From DQ towards DQG, one inequality at a time: H₃NPH⁺, (7e, 7o)

The model geometry is Cs, with these bond lengths in Å: P–N 1.90; N–H1, N–H2 1.03; N–H3 1.03; P–H4 1.42. Angles: H3–N–P 110°, H1–N–P 112°, H4–P–N 90°. Dihedrals: H1–N–P–H4 61°, H3–N–P–H4 180°. H is the Coulomb Hamiltonian of 7 electrons in the 7 natural orbitals of a ²A″ CASSCF/cc-pVDZ solution, with 9 inner orbitals (8 a′, 1 a″) kept full. This finite model is defined by its integrals in double precision, and its lower bounds say nothing about the continuum.

Orbitals (Cs labels; main atomic weights):
1 (a′): σ(N–H1, N–H2); N 2p 45%, H1/H2 1s 33%
2 (a″): σ(N–H1, N–H2); N 2p 65%, H1/H2 1s 33%
3 (a′): σ(P–H4); P 3p 48%, H4 1s 46%
4 (a″): P 3p
5 (a′): σ*(P–H4); H4 1s 49%, P 3p 39%
6 (a″): σ*(N–H1, N–H2); H1/H2 1s 61%, N 2p 32%
7 (a′): σ*(N–H1, N–H2); H1/H2 1s 58%, N 2p 17%

The determinant Φ with occupations |2221000⟩ and unpaired spins up lies at −397.2527 hartree. E is H's lowest doublet eigenvalue, in millihartree (mEh) from there, and −E will be called the correlation energy. Starting from the DQ lower bound, how much does each short violated inequality of type G buy?

Energy bounds are rounded outwards (lower ones down, upper ones up). The gaps and percentages that follow come from the printed numbers.

⟨H⟩ is linear in the one- and two-electron density matrices (the moments), so its minimum under conditions that every state obeys is a lower bound, here certified in interval arithmetic. The minimizing moments are called the optimum. With annihilators a, occupations n = a†a and their total N, ⟨B†B⟩ ≥ 0 for any linear combination B of monomials aa (D), a†a† (Q) or a†a (G). With S_z = S = 1/2, the sum rules are ⟨X(N↑ − 4)⟩ = ⟨X(N↓ − 3)⟩ = ⟨XS₊⟩ = 0 for X = 1 or a†a.

Full CI (392 ²A″ functions) gives a state Ψ with the leading weights |2221000⟩ 0.969, |2201200⟩ 0.011, |1121011⟩ 0.0075, |2021020⟩ 0.0048, |0221002⟩ 0.0040, |2211100⟩ 0.0014 and occupations 1.982, 1.980, 1.976, 1.000, 0.024, 0.019, 0.019. Ψ proves E ≤ −57.840 and is numerically exact, so a lower bound's gap to that is its own slack. DQ gives E ≥ −143.3, a gap of 148% of the correlation energy, and DQG gives E ≥ −59.238 (2.4%, in 0.6 s). Each step below finds a few monomials that expose a violation in the last optimum, imposes the condition on all their combinations (a small block of its matrix), and minimizes again. Progress is given as a share of the way from DQ to DQG. Moments are uncertified, and those of the DQ optimum include the occupations 1.945, 1.945, 1.954, 1.000, 0.046, 0.056, 0.056.

Step 1. The optimum violates G on orbital 5 [σ*(P–H4)]. For B = a†₅↑a₅↓, B†B = (1−n₅↑)n₅↓ = n₅↓ − n₅↑n₅↓ has the rounded mean 0.000 in Ψ, but −0.016 in that optimum. Then E ≥ −141.5, up by 1.8, and 2.1% of the way.

Step 2. The optimum violates G on orbitals 5 [σ*(P–H4)] and 6 [σ*(N–H1, N–H2)]. For B = a†₆↑a₅↓, B†B = n₅↓(1−n₆↑) = n₅↓ − n₅↓n₆↑ has the mean 0.011 in Ψ, but −0.024 in that optimum. Then E ≥ −141.2, up by 0.3, and 2.5% of the way.

Step 3. The optimum violates G on orbitals 2 [σ(N–H1, N–H2)] and 3 [σ(P–H4)]. For B = a†₃↑a₂↓, B†B = n₂↓(1−n₃↑) = n₂↓ − n₂↓n₃↑ has the mean 0.011 in Ψ, but −0.023 in that optimum. Then E ≥ −140.9, up by 0.3, and 2.9% of the way.

Step 4. The optimum violates G on orbitals 2 [σ(N–H1, N–H2)], 3 [σ(P–H4)], 5 [σ*(P–H4)] and 6 [σ*(N–H1, N–H2)]. Take B₁ = a†₆↑a₂↑, B₂ = a†₂↓a₆↓ and B₃ = a†₃↑a₅↑.
rounded mean of | Ψ | after step 3
B₁†B₁ = n₂↑(1−n₆↑) = n₂↑ − n₂↑n₆↑ | 0.989 | 0.963
B₂†B₂ = (1−n₂↓)n₆↓ = n₆↓ − n₂↓n₆↓ | 0.008 | 0.030
B₃†B₃ = (1−n₃↑)n₅↑ = n₅↑ − n₃↑n₅↑ | 0.011 | 0.024
B₁†B₂ = a†₂↑a₆↑a†₂↓a₆↓ = a†₂↑a†₂↓a₆↓a₆↑ | −0.069 | −0.160
B₁†B₃ = a†₂↑a₆↑a†₃↑a₅↑ = −a†₂↑a†₃↑a₆↑a₅↑ | −0.003 | −0.167
B₂†B₃ = a†₆↓a₂↓a†₃↑a₅↑ = −a†₃↑a†₆↓a₅↑a₂↓ | 0.001 | −0.017
For B = B₁ + 2B₂ + 2B₃, the last column gives ⟨B†B⟩ = 0.963 + 4×0.030 + 4×0.024 − 4×0.160 − 4×0.167 − 8×0.017 = −0.265, against 0.785 in Ψ. Then E ≥ −140.0, up by 0.9, and 3.9% of the way.

Step 5. The optimum violates G on orbitals 2 [σ(N–H1, N–H2)], 3 [σ(P–H4)], 5 [σ*(P–H4)] and 6 [σ*(N–H1, N–H2)]. Take B₁ = a†₆↓a₂↓, B₂ = a†₂↑a₆↑ and B₃ = a†₃↓a₅↓.
rounded mean of | Ψ | after step 4
B₁†B₁ = n₂↓(1−n₆↓) = n₂↓ − n₂↓n₆↓ | 0.988 | 0.963
B₂†B₂ = (1−n₂↑)n₆↑ = n₆↑ − n₂↑n₆↑ | 0.008 | 0.029
B₃†B₃ = (1−n₃↓)n₅↓ = n₅↓ − n₃↓n₅↓ | 0.011 | 0.024
B₁†B₂ = a†₂↓a₆↓a†₂↑a₆↑ = a†₂↑a†₂↓a₆↓a₆↑ | −0.069 | −0.154
B₁†B₃ = a†₂↓a₆↓a†₃↓a₅↓ = −a†₂↓a†₃↓a₆↓a₅↓ | −0.003 | −0.165
B₂†B₃ = a†₆↑a₂↑a†₃↓a₅↓ = −a†₃↓a†₆↑a₅↓a₂↑ | 0.001 | −0.013
For B = B₁ + 3B₂ + 3B₃, the last column gives ⟨B†B⟩ = 0.963 + 9×0.029 + 9×0.024 − 6×0.154 − 6×0.165 − 18×0.013 = −0.708, against 0.745 in Ψ. Then E ≥ −139.2, up by 0.8, and 4.9% of the way.

Step 6. The optimum violates G on orbitals 4 [P 3p], 5 [σ*(P–H4)] and 6, 7 [σ*(N–H1, N–H2)]. Take B₁ = a†₇↑a₅↓ and B₂ = a†₆↑a₄↓.
rounded mean of | Ψ | after step 5
B₁†B₁ = n₅↓(1−n₇↑) = n₅↓ − n₅↓n₇↑ | 0.011 | −0.001
B₂†B₂ = n₄↓(1−n₆↑) = n₄↓ − n₄↓n₆↑ | 0.001 | −0.002
B₁†B₂ = a†₅↓a₇↑a†₆↑a₄↓ = −a†₅↓a†₆↑a₇↑a₄↓ | 0.000 | 0.017
The last column's −0.002 for B₂ is already impossible, and the cross term makes it worse. For B = B₁ − B₂, ⟨B†B⟩ = −0.001 − 0.002 − 2×0.017 = −0.037, against 0.012 in Ψ. Then E ≥ −139.0, up by 0.2, and 5.1% of the way.

Step 7. The optimum violates G on orbitals 2 [σ(N–H1, N–H2)], 3 [σ(P–H4)], 5 [σ*(P–H4)] and 6 [σ*(N–H1, N–H2)]. Take B₁ = a†₆↑a₃↓ and B₂ = a†₂↑a₅↓.
rounded mean of | Ψ | after step 6
B₁†B₁ = n₃↓(1−n₆↑) = n₃↓ − n₃↓n₆↑ | 0.978 | 0.950
B₂†B₂ = (1−n₂↑)n₅↓ = n₅↓ − n₂↑n₅↓ | 0.000 | 0.001
B₁†B₂ = a†₃↓a₆↑a†₂↑a₅↓ = a†₂↑a†₃↓a₆↑a₅↓ | 0.003 | 0.144
For B = B₁ − 5B₂, the last column gives ⟨B†B⟩ = 0.950 + 25×0.001 − 10×0.144 = −0.465, against 0.948 in Ψ. Then E ≥ −138.7, up by 0.3, and 5.5% of the way.

Step 8. The optimum violates G on orbitals 1, 2 [σ(N–H1, N–H2)], 3 [σ(P–H4)] and 4 [P 3p]. Take B₁ = a†₃↑a₂↓ and B₂ = a†₄↑a₁↓.
rounded mean of | Ψ | after step 7
B₁†B₁ = n₂↓(1−n₃↑) = n₂↓ − n₂↓n₃↑ | 0.011 | 0.000
B₂†B₂ = n₁↓(1−n₄↑) = n₁↓ − n₁↓n₄↑ | 0.001 | −0.005
B₁†B₂ = a†₂↓a₃↑a†₄↑a₁↓ = −a†₂↓a†₄↑a₃↑a₁↓ | 0.000 | −0.015
The last column's −0.005 for B₂ is already impossible, and the cross term makes it worse. For B = B₁ + B₂, ⟨B†B⟩ = 0.000 − 0.005 − 2×0.015 = −0.035, against 0.012 in Ψ. Then E ≥ −138.6, up by 0.1, and 5.6% of the way.

Step 9. The optimum violates G on orbitals 1, 2 [σ(N–H1, N–H2)], 3 [σ(P–H4)], 5 [σ*(P–H4)] and 6, 7 [σ*(N–H1, N–H2)]. Take B₁ = a†₇↓a₁↓, B₂ = a†₂↑a₆↑ and B₃ = a†₃↑a₅↑.
rounded mean of | Ψ | after step 8
B₁†B₁ = n₁↓(1−n₇↓) = n₁↓ − n₁↓n₇↓ | 0.989 | 0.964
B₂†B₂ = (1−n₂↑)n₆↑ = n₆↑ − n₂↑n₆↑ | 0.008 | 0.029
B₃†B₃ = (1−n₃↑)n₅↑ = n₅↑ − n₃↑n₅↑ | 0.011 | 0.022
B₁†B₂ = a†₁↓a₇↓a†₂↑a₆↑ = −a†₁↓a†₂↑a₇↓a₆↑ | −0.050 | −0.152
B₁†B₃ = a†₁↓a₇↓a†₃↑a₅↑ = −a†₁↓a†₃↑a₇↓a₅↑ | −0.002 | −0.158
B₂†B₃ = a†₆↑a₂↑a†₃↑a₅↑ = −a†₃↑a†₆↑a₅↑a₂↑ | 0.001 | −0.006
For B = B₁ + 3B₂ + 3B₃, the last column gives ⟨B†B⟩ = 0.964 + 9×0.029 + 9×0.022 − 6×0.152 − 6×0.158 − 18×0.006 = −0.545, against 0.866 in Ψ. Then E ≥ −138.1, up by 0.5, and 6.2% of the way.

Step 10. The optimum violates G on orbitals 1, 2 [σ(N–H1, N–H2)], 3 [σ(P–H4)], 5 [σ*(P–H4)] and 6, 7 [σ*(N–H1, N–H2)]. Take B₁ = a†₇↑a₁↑, B₂ = a†₂↓a₆↓ and B₃ = a†₃↓a₅↓.
rounded mean of | Ψ | after step 9
B₁†B₁ = n₁↑(1−n₇↑) = n₁↑ − n₁↑n₇↑ | 0.989 | 0.964
B₂†B₂ = (1−n₂↓)n₆↓ = n₆↓ − n₂↓n₆↓ | 0.008 | 0.029
B₃†B₃ = (1−n₃↓)n₅↓ = n₅↓ − n₃↓n₅↓ | 0.011 | 0.023
B₁†B₂ = a†₁↑a₇↑a†₂↓a₆↓ = −a†₁↑a†₂↓a₇↑a₆↓ | −0.050 | −0.152
B₁†B₃ = a†₁↑a₇↑a†₃↓a₅↓ = −a†₁↑a†₃↓a₇↑a₅↓ | −0.002 | −0.143
B₂†B₃ = a†₆↓a₂↓a†₃↓a₅↓ = −a†₃↓a†₆↓a₅↓a₂↓ | 0.001 | −0.011
For B = B₁ + 3B₂ + 3B₃, the last column gives ⟨B†B⟩ = 0.964 + 9×0.029 + 9×0.023 − 6×0.152 − 6×0.143 − 18×0.011 = −0.536, against 0.866 in Ψ. Then E ≥ −137.7, up by 0.4, and 6.7% of the way.

Some later steps, taken in the same way:
step | type | the block's lowest eigenvalue | E ≥ | of the way | gap over −E
15 | G | −0.013 | −136.5 | 8.1% | 136%
20 | G | −0.019 | −135.0 | 9.9% | 133%
30 | G | −0.012 | −132.3 | 13% | 129%
40 | G | −0.0091 | −129.2 | 17% | 123%

At step 10, withdrawing the block of step 1, 2, 3, 4, 5, 6, 7, 8, 9 or 10 would cost 2.5, under 0.1, under 0.1, 0.8, 0.9, under 0.1, 0.3, 0.1, 0.5 or 0.4 mEh. After step 40, the whole matrix still has an eigenvalue of −0.26 in G.